The 5fπ level of He⁺ beside an antiproton at R = 6 bohr

An electron in ℝ³ has H = −½Δ − 2/r_A + 1/r_B in atomic units, with A and B fixed 6 apart. In ξ = (r_A+r_B)/6 and η = (r_B−r_A)/6, 5fπ has axial angular momentum m = 1, one node in ξ and 2 nodes in η. We enclose the 5fπ eigenvalue E.

Bounds are rounded outwards (lower ones down, upper ones up). Gaps and percentages come from the printed numbers, unless stated otherwise.

At R = 0 the level is the 5f state of charge 1, at −1/50. At large R, 5fπ becomes A's n = 5 parabolic state with n₁ = 1, n₂ = 2, at −2/25.

With E = −(1/18)p², 2r_Ar_B(H−E) splits into
X = −∂(ξ²−1)∂ + 1/(ξ²−1) + p²(ξ²−1) − 6ξ on ξ > 1 and Y = −∂(1−η²)∂ + 1/(1−η²) + p²(1−η²) − 18η on |η| < 1.
Let α be X's second eigenvalue, and β Y's third. Both grow with p, and they cancel at the p of 5fπ. So any p and λ with α ≥ λ ≥ −β prove E ≥ −(1/18)p², and the reverse inequalities prove the reverse.

For a lower bound take p = 0.63 and λ = −12, and put ν = 6/2p = 100/21 and x = 1.26(ξ−1). Expand in Laguerre functions, f = √x e^(−x/2) Σ cₖLₖ⁽¹⁾(x), whose squared norms go as the binomials C(k+1,1). X is the diagonal 2.52(k+1) − ν(ν−1) − 6, plus D†D with D = x d/dx + x/2 − 79/21, minus 0.63/(x+2.52). D†D is a sum of squares that link neighbouring k. The last term is −1/4 plus more squares, since f²x/(x+2.52) is the minimum of (f−d)² + xd²/2.52 over a second series d with coefficients dₖ. Dropping the squares that reach k ≥ 4 can only lower X + 12. It leaves a diagonal tail ≥ 0.436 and this form, exact in the proof and rounded here:
−9.644c₀² − 14.25c₁² − 13.81c₂² − 8.335c₃² + (3.262c₀ + 2c₁)² + 2(2.262c₁ + 3c₂)² + 3(1.262c₂ + 4c₃)² + 0.25(c₀ − d₀)² + 0.5(c₁ − d₁)² + 0.75(c₂ − d₂)² + (c₃ − d₃)² + 0.1984(d₀ − d₁)² + 0.5952(d₁ − d₂)² + 1.190(d₂ − d₃)².
Gaussian elimination, here and below on the exact form, gives the pivots 0.448 (d₀), 1.11 (c₀), 1.19 (d₁), −38.0 (c₁), 2.24 (d₂), 14.3 (c₂), 1.55 (d₃), 24.4 (c₃). Each negative one counts an eigenvalue under λ, and with one negative pivot, α ≥ −12.

On series Σ (2l+1)uₗPₗ⁽¹⁾(η) of associated Legendre functions, Y − 12 has the form Σ C(l+1,2)[(2l+1)(l²+l−30)uₗ² + 18(l+2)(uₗ−uₗ₊₁)² + 0.3969(l+2)(l+3)(uₗ−uₗ₊₂)²/(2l+3)]. Dropping the squares that reach l ≥ 7 leaves a tail ≥ 26 and this symmetric 6×6 band matrix:
l | diagonal | to l+1 | to l+2 | pivot
1 | −29.05 | −54 | −0.9526 | −29.0
2 | −86.60 | −216 | −3.402 | 13.8
3 | 8.891 | −540 | −7.938 | −3319
4 | 738.6 | −1080 | −15.15 | 844
5 | 2978 | −1890 | – | 1599
6 | 5181 | – | – | 2901
With 2 negative pivots, β ≥ 12 and E ≥ −(1/18)(0.63)² ≥ −0.0221.

For an upper bound keep every square, but set the coefficients with k ≥ 4 or l ≥ 7 to zero, which can only raise α and β. At p = 0.583, λ = −13.4 and ν = 3000/583, X + 13.4 gives
−11.85c₀² − 19.04c₁² − 21.56c₂² − 19.42c₃² + (3.646c₀ + 2c₁)² + 2(2.646c₁ + 3c₂)² + 3(1.646c₂ + 4c₃)² + 4(0.6458c₃)² + 0.25(c₀ − d₀)² + 0.5(c₁ − d₁)² + 0.75(c₂ − d₂)² + (c₃ − d₃)² + 0.2144(d₀ − d₁)² + 0.6432(d₁ − d₂)² + 1.286(d₂ − d₃)² + 2.144d₃²,
with pivots 0.464 (d₀), 1.56 (c₀), 1.25 (d₁), −34.7 (c₁), 2.35 (d₂), 12.3 (c₂), 3.71 (d₃), −0.395 (c₃), so α < −13.4. Y − 13.4 gives Σ C(l+1,2)[(2l+1)(l²+l−31.4)uₗ² + 18(l+2)(uₗ−uₗ₊₁)² + 0.339889(l+2)(l+3)(uₗ−uₗ₊₂)²/(2l+3)]:
l | diagonal | to l+1 | to l+2 | pivot
1 | −33.38 | −54 | −0.8157 | −33.4
2 | −108.1 | −216 | −2.913 | −20.7
3 | −51.19 | −540 | −6.798 | 2171
4 | 609.9 | −1080 | −12.98 | 491
5 | 2768 | −1890 | – | 383
6 | 7855 | – | – | −1755
With 3 negative pivots, β < 13.4 and E < −0.0188.

Keeping N Laguerre and L Legendre terms, and tuning p, gives these bounds on E. The spreads are the distances between the two bounds on α, and on β, at the true p.
N | L | α spread | β spread | lower | upper | gap/(−E) | time
0 | 0 | – | – | −0.161 | none | – | 6 ms
3 | 4 | 6 | 4 | −0.0250 | −0.0140 | 58% | 10 ms
4 | 6 | 2 | 0.3 | −0.0209 | −0.0189 | 10% | 10 ms
5 | 8 | 0.0006 | 0.0003 | −0.01907757 | −0.01907658 | 0.0052% | 9 ms
6 | 10 | 4×10⁻⁵ | 7×10⁻⁸ | −0.019077219 | −0.019077180 | 0.00020% | 9 ms
8 | 10 | 6×10⁻⁷ | 7×10⁻⁸ | −0.01907721414 | −0.01907721340 | 3.9×10⁻⁶% | 9 ms
The first row, with no squares, solves 8p + 3/p − 9/p² = 12.25. With long cuts but one whole group of squares omitted, the bound is −0.112 without 18(1−η) (487% too low), −0.0291 without D†D (53% too low), −0.01933 without p²(1−η²) (1.3% too low) and −0.01925 without the differences of the dₖ (0.91% too low).

Uncertified, the eigenfunctions of X and Y for 5fπ have ⟨ξ⟩ = 6.177, ⟨ξ²⟩ = 53.65, ⟨η⟩ = 0.016 and ⟨η²⟩ = 0.323. So ⟨1/r_A⟩ = (1/3)(6.177 + 0.016)/(53.65 − 0.323) = 0.0387, ⟨1/r_B⟩ = (1/3)(6.177 − 0.016)/(53.65 − 0.323) = 0.0385. Their unrounded values give ⟨−½Δ⟩ = 0.0198 and, by the virial theorem, dE/dR = −0.00013.

Changing the number of ξ nodes from 1, cuts that reach a gap of 0.01% before rounding give:
level | ξ, η nodes | p | N | L | E
4fπ | 0, 2 | 0.73 | 4 | 8 | [−0.029413, −0.029411]
5fπ | 1, 2 | 0.59 | 5 | 8 | [−0.019078, −0.019076]
6fπ | 2, 2 | 0.49 | 12 | 8 | [−0.013361, −0.013360]
7fπ | 3, 2 | 0.42 | 21 | 8 | [−0.0098734, −0.0098732]
8fπ | 4, 2 | 0.37 | 34 | 8 | [−0.0075918, −0.0075916]
Written as −1/(2(n−δ)²), their midpoints have the quantum defects δ ≈ −0.123, −0.120, −0.117, −0.116 and −0.116.